The quadrupole moment Θ_xx of trans-HGeOH from energy bounds alone

HGeOH is a chain H–Ge–O–H′ with dihedral angle τ (0° is cis), with z pointing from Ge to O and H in the yz plane on the +y side. It has Ge–H = 1.61 Å, Ge–O = 1.80 Å, O–H′ = 0.97 Å, ∠HGeO = 93°, ∠H′OGe = 111° and τ = 180°. Ĥ is the Coulomb Hamiltonian of 8 electrons (34 more are frozen) in 8 orbitals: 14a′² 15a′² 5a″² 16a′² of Hartree–Fock (RHF) in cc-pVDZ, and the 4 virtual combinations closest to the STO-3G space. Its rounded integrals define a finite-basis problem, not the continuum one. Energies are in mEh, with totals counted from E(RHF) = −2151.354 Eh. The Fock levels are 14a′ −588 (64% on O), 15a′ −501 (41% on O), 5a″ −494 (92% on O), 16a′ −337 (70% on Ge), 6a″ 119 (92% on Ge), 17a′ 329 (72% on Ge), 18a′ 424 (53% on Ge) and 19a′ 597 (54% on H′). Percentages are uncertified weights of orbitals on atoms and, below, of vectors in excitations i → a of the RHF determinant (only the largest are listed).

ψ is the lowest of 924 ¹A′ states (in Cs), and A is the quadrupole moment Θ_xx, ½Σq(3x² − r²) over all charges q, about the centre of nuclear charge (in ea₀²). Operators are projected on these states. Enclose ⟨A⟩ in ψ from the concavity of the lowest energy of Ĥ + λA, using a sharp floor under the second level and these trial states, found anew at each λ in fixed orbitals: configuration interaction truncated by excitation rank. Bounds are rounded outwards. Widths are taken from the printed bounds; other table entries, intermediate steps and diagnostics use unrounded values.

As exceptions, the worked example's bounds on ⟨A⟩, its δ, each λ* and ratios quoted in the text come from the printed numbers. The Ritz bound U is rounded up, and Temple's L down.

Shell by shell, RHF gives −21.254 (nuclei and frozen electrons) + 2×3.612 (14a′) + 2×3.571 (15a′) + 2×2.186 (5a″) + 2×2.682 (16a′) ≈ 2.85. A's spectrum lies between A₋ = −16.9 and A₊ = 17.3. With ψ as a trial state, the lowest ¹A′ level of Ĥ + λ(A − 2.8) obeys E₀(λ) ≤ E₀(0) + λ(⟨A⟩ − 2.8). So ⟨A⟩ is enclosed by a Ritz bound U ≥ E₀(0) and Temple's L = E − σ²/(β − E) ≤ E₀(±λ), where E and σ are a trial state's mean energy and spread. β is the second level (at λ = 0, 78% 5a″ → 6a″) rounded down, and is proved by an untimed Cholesky factorization after lifting the lowest state. λ is in mEh per ea₀².

CISDT (299 functions) has U = −40.85. At λ = 10, L = −48.151 − 47.738²/(222 + 48.151) ≈ −56.59, so ⟨A⟩ ≥ 2.8 + (−56.59 + 40.85)/10 ≈ 1.2. At λ = −20, L = −44.213 − 36.725²/(315 + 44.213) ≈ −47.97, so ⟨A⟩ ≤ 2.8 + (−40.85 + 47.97)/20 ≈ 3.2.
λ | E | σ | β | L | ⟨A⟩
−100 | −229.18 | 37.9 | 56 | −234.24 | ≤ 4.8
−50 | −85.28 | 31.4 | 326 | −87.68 | ≤ 3.8
−20 | −44.21 | 36.7 | 315 | −47.97 | ≤ 3.2
−10 | −39.78 | 39.8 | 286 | −44.65 | ≤ 3.2
−5 | −39.59 | 41.6 | 270 | −45.18 | ≤ 3.7
0 | −40.85 | 43.5 | 255 | −47.26 | –
2 | −41.79 | 44.3 | 248 | −48.57 | ≥ −1.1
5 | −43.68 | 45.6 | 239 | −51.03 | ≥ 0.7
10 | −48.15 | 47.7 | 222 | −56.59 | ≥ 1.2
20 | −62.44 | 52.4 | 178 | −73.85 | ≥ 1.1
50 | −154.08 | 71.7 | −116 | −288.91 | ≥ −2.2

Summed over excited states, the uncertified curvature −E₀″(0) is χ = 2×2.06²/297 (78% 5a″ → 6a″) + 2×1.22²/544 (24% 14a′ → 17a′) + 2×1.89²/624 (40% 15a′ → 18a′) + 2×1.03²/818 (24% 14a′ → 19a′) + … ≈ 0.0626. If the uncertainty δ = U − L(0) = 6.41 and χ stayed constant, ±λ would give a width of 2δ/λ + χλ, which is least, 1.8, at λ* = √(12.82/0.0626) ≈ 14. Of the actual 2.0, rounding aside, about 47% comes from curvature, 46% from the errors of L and the rest from the error of U. Upper bounds E cannot replace L: doing so at λ = ±0.2 would claim [2.388, 2.400], and miss the true 2.376.

For each trial space, trying round λ in a range set by λ*, the excitation gap and A's spread, and with the width in units of 0.472, the distance from RHF's 2.848 to the uncertified true 2.376:
trial | dimension | ms each | δ | λ* | best λ tried | lower | upper | width
RHF | 1 | <0.1 | 180 | 76 | 20, −50 | −12 | 9 | 44
CISD | 87 | 2 | 14 | 21 | ±20 | 0.5 | 3.6 | 6.6
CISDT | 299 | 9 | 6.4 | 14 | 10, −20 | 1.2 | 3.2 | 4.2
CISDTQ | 625 | 45 | 0.34 | 3.3 | ±5 | 2.14 | 2.60 | 0.97
CISDTQ5 | 837 | 98 | 0.042 | 1.2 | ±1 | 2.30 | 2.45 | 0.32
CISDTQ56 | 913 | 130 | 0.0013 | 0.20 | ±0.2 | 2.362 | 2.389 | 0.057

From CISDT to CISDTQ56, δ shrinks 4900-fold and the width 74-fold. The RHF value, 2.8477, is first excluded by CISDTQ, and CISDTQ56 proves that correlation in this space lowers ⟨A⟩ by 0.458 to 0.486 ea₀². ⟨A⟩ is positive, as CISD is the first to prove. Of the uncertified shift, −0.472, changes of occupation (chiefly 15a′ −0.024, 16a′ −0.036, 6a″ +0.037, 17a′ +0.026 and 18a′ +0.019) supply −0.169. The other −0.303 is off-diagonal, A_pq times the density matrix, with its largest terms from 5a″–6a″ (2×1.42×(−0.0806) ≈ −0.23) and 16a′–18a′ (2×0.702×0.0251 ≈ 0.035).

Varying Ge–O, with new orbitals but λ kept near its best value above, CISDTQ56 gives:
Ge–O | RHF value | β − U | δ | λ | lower | upper
1.60 Å | 2.62 | 371 | 0.00036 | ±0.1 | 2.237 | 2.250
1.80 Å | 2.85 | 297 | 0.0013 | ±0.2 | 2.362 | 2.389
2.10 Å | 3.4 | 206 | 0.0086 | ±0.5 | 2.718 | 2.796
2.40 Å | 4.09 | 144 | 0.021 | ±0.5 | 3.06 | 3.22
2.90 Å | 5.33 | 86 | 0.026 | ±0.5 | 3.17 | 3.40

So ⟨A⟩ rises at each step up to 2.40 Å.